Bottom of the lowest band, from local energies, in a hexagonal lattice with plane group p6

A particle in the infinite continuum has H = −∇² + V, where

V = 0.3 C₁ − 0.2 C₂ − 0.1 C₃ + 0.1 C₄
C₁ = cos x + cos y + cos(x − y)
C₂ = cos(2x − y) + cos(x − 2y) + cos(x + y)
C₃ = cos(3x − y) + cos(2x − 3y) + cos(x + 2y)
C₄ = cos(3x − 2y) + cos(2x + y) + cos(x − 3y)

The coordinates are the phases bᵢ·r of the cell's reciprocal basis, so ∇² = ∂x² + ∂x∂y + ∂y², with energies in units of ħ²b₁²/2m. Reciprocal vectors G = (h, j) have integer entries, and |G|² = h² + hj + j². Bound the least energy E₀, which is measured from V's mean.

Bounds are rounded outwards (lower ones down, upper ones up). Percentages come from the printed numbers.

Term by term V ≥ −(0.3×3 + 0.2×3 + 0.1×3 + 0.1×3) = −2.1, and subdividing the cell proves V ≥ v = −1.06. To improve on E₀ ≥ −1.06, write H = (∇ + ∇S)†·(∇ + ∇S) + ε, with S real and periodic. Here ε = V + ∇²S − |∇S|² is the local energy of exp(−S). The first term is nonnegative and annihilates exp(−S), so min ε ≤ E₀ ≤ max ε (Barta).

Build S from C₁, C₂, C₃ and C₄. Each symmetrized wave C below has −∇²C = tC, so its coefficient in ∇Cᵢ·∇Cⱼ is that in CᵢCⱼ times (tᵢ + tⱼ − t)/2.

wave | t | size at most
C₁ | 1 | 3
C₂ | 3 | 3
C₃ | 7 | 3
C₄ | 7 | 3
C₅ = cos 2x + cos 2y + cos(2x − 2y) | 4 | 3
C₆ = cos 3x + cos 3y + cos(3x − 3y) | 9 | 3
C₇ = cos(4x − 2y) + cos(2x − 4y) + cos(2x + 2y) | 12 | 3
C₈ = cos(4x − y) + cos(3x − 4y) + cos(x + 3y) | 13 | 3
C₉ = cos(4x − 3y) + cos(3x + y) + cos(x − 4y) | 13 | 3
C₁₀ = cos 4x + cos 4y + cos(4x − 4y) | 16 | 3
C₁₁ = cos(5x − 2y) + cos(3x − 5y) + cos(2x + 3y) | 19 | 3
C₁₂ = cos(5x − 3y) + cos(3x + 2y) + cos(2x − 5y) | 19 | 3
C₁₃ = cos(5x − y) + cos(4x − 5y) + cos(x + 4y) | 21 | 3
C₁₄ = cos(5x − 4y) + cos(4x + y) + cos(x − 5y) | 21 | 3
C₁₅ = cos 5x + cos 5y + cos(5x − 5y) | 25 | 3
C₁₆ = cos(6x − 3y) + cos(3x − 6y) + cos(3x + 3y) | 27 | 3
C₁₇ = cos(6x − 2y) + cos(4x − 6y) + cos(2x + 4y) | 28 | 3
C₁₈ = cos(6x − 4y) + cos(4x + 2y) + cos(2x − 6y) | 28 | 3

C₁² = 3/2 + C₁ + C₂ + (1/2) C₅, so |∇C₁|² = 3/2 + (1/2) C₁ − (1/2) C₂ − (1/2) C₅
C₁C₂ = C₁ + C₅ + (1/2) C₃ + (1/2) C₄, so ∇C₁·∇C₂ = (3/2) C₁ − (3/4) C₃ − (3/4) C₄
C₁C₃ = (1/2) C₂ + (1/2) C₅ + (1/2) C₄ + (1/2) C₆ + (1/2) C₇ + (1/2) C₈, so ∇C₁·∇C₃ = (5/4) C₂ + C₅ + (1/4) C₄ − (1/4) C₆ − C₇ − (5/4) C₈
C₁C₄ = (1/2) C₂ + (1/2) C₅ + (1/2) C₃ + (1/2) C₆ + (1/2) C₇ + (1/2) C₉, so ∇C₁·∇C₄ = (5/4) C₂ + C₅ + (1/4) C₃ − (1/4) C₆ − C₇ − (5/4) C₉
C₂² = 3/2 + C₂ + C₆ + (1/2) C₇, so |∇C₂|² = 9/2 + (3/2) C₂ − (3/2) C₆ − (3/2) C₇
C₂C₃ = (1/2) C₁ + (1/2) C₅ + (1/2) C₄ + (1/2) C₉ + (1/2) C₁₀ + (1/2) C₁₁, so ∇C₂·∇C₃ = (9/4) C₁ + (3/2) C₅ + (3/4) C₄ − (3/4) C₉ − (3/2) C₁₀ − (9/4) C₁₁
C₂C₄ = (1/2) C₁ + (1/2) C₅ + (1/2) C₃ + (1/2) C₈ + (1/2) C₁₀ + (1/2) C₁₂, so ∇C₂·∇C₄ = (9/4) C₁ + (3/2) C₅ + (3/4) C₃ − (3/4) C₈ − (3/2) C₁₀ − (9/4) C₁₂
C₃² = 3/2 + C₃ + C₁₄ + (1/2) C₁₇, so |∇C₃|² = 21/2 + (7/2) C₃ − (7/2) C₁₄ − (7/2) C₁₇
C₃C₄ = (1/2) C₁ + (1/2) C₂ + (1/2) C₇ + (1/2) C₁₀ + (1/2) C₁₅ + (1/2) C₁₆, so ∇C₃·∇C₄ = (13/4) C₁ + (11/4) C₂ + (1/2) C₇ − (1/2) C₁₀ − (11/4) C₁₅ − (13/4) C₁₆
C₄² = 3/2 + C₄ + C₁₃ + (1/2) C₁₈, so |∇C₄|² = 21/2 + (7/2) C₄ − (7/2) C₁₃ − (7/2) C₁₈

For S = s₁C₁ + s₂C₂ + s₃C₃ + s₄C₄, ε has mean −1.5 s₁² − 4.5 s₂² − 10.5 s₃² − 10.5 s₄², and its terms include C₁ times 0.3 − s₁ − 0.5 s₁² − 3 s₁s₂ − 4.5 s₂s₃ − 4.5 s₂s₄ − 6.5 s₃s₄, C₂ times −0.2 − 3 s₂ + 0.5 s₁² − 2.5 s₁s₃ − 2.5 s₁s₄ − 1.5 s₂² − 5.5 s₃s₄, C₃ times −0.1 − 7 s₃ + 1.5 s₁s₂ − 0.5 s₁s₄ − 1.5 s₂s₄ − 3.5 s₃² and C₄ times 0.1 − 7 s₄ + 1.5 s₁s₂ − 0.5 s₁s₃ − 1.5 s₂s₃ − 3.5 s₄².

The coefficients 0.3, −1/15, −1/70 and 1/70 would make ∇²S cancel V. Tuned for a term-by-term estimate, S = 0.3 C₁ − 0.051 C₂ − 0.018 C₃ + 0.011 C₄ gives
ε = −0.151377 + 0.0005805 C₁ + 0.0004375 C₂ + 0.0011075 C₃ + 0.0009495 C₄ + 0.048129 C₅ + 0.0028515 C₆ − 0.0001005 C₇ − 0.0143415 C₈ + 0.009627 C₉ + 0.000873 C₁₀ + 0.004131 C₁₁ − 0.0025245 C₁₂ + 0.0004235 C₁₃ + 0.001134 C₁₄ − 0.001089 C₁₅ − 0.001287 C₁₆ + 0.001134 C₁₇ + 0.0004235 C₁₈.
The waves add up to at most 0.2735 in size, so E₀ ≥ −0.425.

Tuned for the true minimum, S = 0.24 C₁ − 0.066 C₂ − 0.018 C₃ + 0.008 C₄ gives
ε = −0.110076 + 0.076686 C₁ + 0.027058 C₂ + 0.000938 C₃ + 0.020394 C₄ + 0.03162 C₅ + 0.005334 C₆ + 0.001878 C₇ − 0.011592 C₈ + 0.006582 C₉ + 0.001836 C₁₀ + 0.005346 C₁₁ − 0.002376 C₁₂ + 0.000224 C₁₃ + 0.001134 C₁₄ − 0.000792 C₁₅ − 0.000936 C₁₆ + 0.001134 C₁₇ + 0.000224 C₁₈.
Subdivision proves −0.210 ≤ ε ≤ 0.39 everywhere.

Since min ε is concave in S, it can be maximized numerically, and then proved by subdivision. The listed waves join S in order of their terms' sizes in the last ε above. The shortfall is measured from the upper end of −0.1526676 ≤ E₀ ≤ −0.1526675, which Ritz's method and a Schur complement give in 453 fully symmetric functions (the ground state is positive, so it has that symmetry).

waves in S | rounded coefficients of C₁, C₂, C₃, C₄ | E₀ ≥ | relative shortfall | time
C₁, C₂, C₃ and C₄ | 0.24, −0.067, −0.018, 0.008 | −0.209 | 37% | 60 ms
+ C₅, C₈ | 0.29, −0.055, −0.018, 0.010 | −0.171 | 12% | 44 ms
+ C₆, C₉, C₁₁ | 0.30, −0.052, −0.017, 0.011 | −0.1614 | 5.7% | 92 ms
+ C₇, C₁₀, C₁₂, C₁₄, C₁₇ | 0.29, −0.054, −0.017, 0.011 | −0.1556 | 1.9% | 0.2 s
+ C₁₃, C₁₅, C₁₆, C₁₈ | 0.30, −0.053, −0.017, 0.011 | −0.1540 | 0.87% | 0.2 s
+ 18 more from the previous row's ε | 0.30, −0.053, −0.017, 0.011 | −0.152710 | 0.028% | 0.7 s

The dual of the first row minimizes the energy over densities subject only to the uncertainty relation ⟨−∇²⟩ ≥ (1/4) ⟨C₁⟩²/⟨3/2 + (1/2) C₁ − (1/2) C₂ − (1/2) C₅⟩ and those for other mixtures of C₁, C₂, C₃ and C₄. These means are uncertified:

mean of | relaxed density | ground state
C₁ | −0.77 | −0.68
C₂ | 0.48 | 0.38
C₃ | 0.20 | −0.001
C₄ | −0.20 | −0.09
−∇² | 0.16 | 0.14

Second-order perturbation theory gives −0.3²×(3/2)/1 − 0.2²×(3/2)/3 − 0.1²×(3/2)/7 − 0.1²×(3/2)/7 ≈ −0.1593, which is provably too low, by about 4.3% of |E₀|.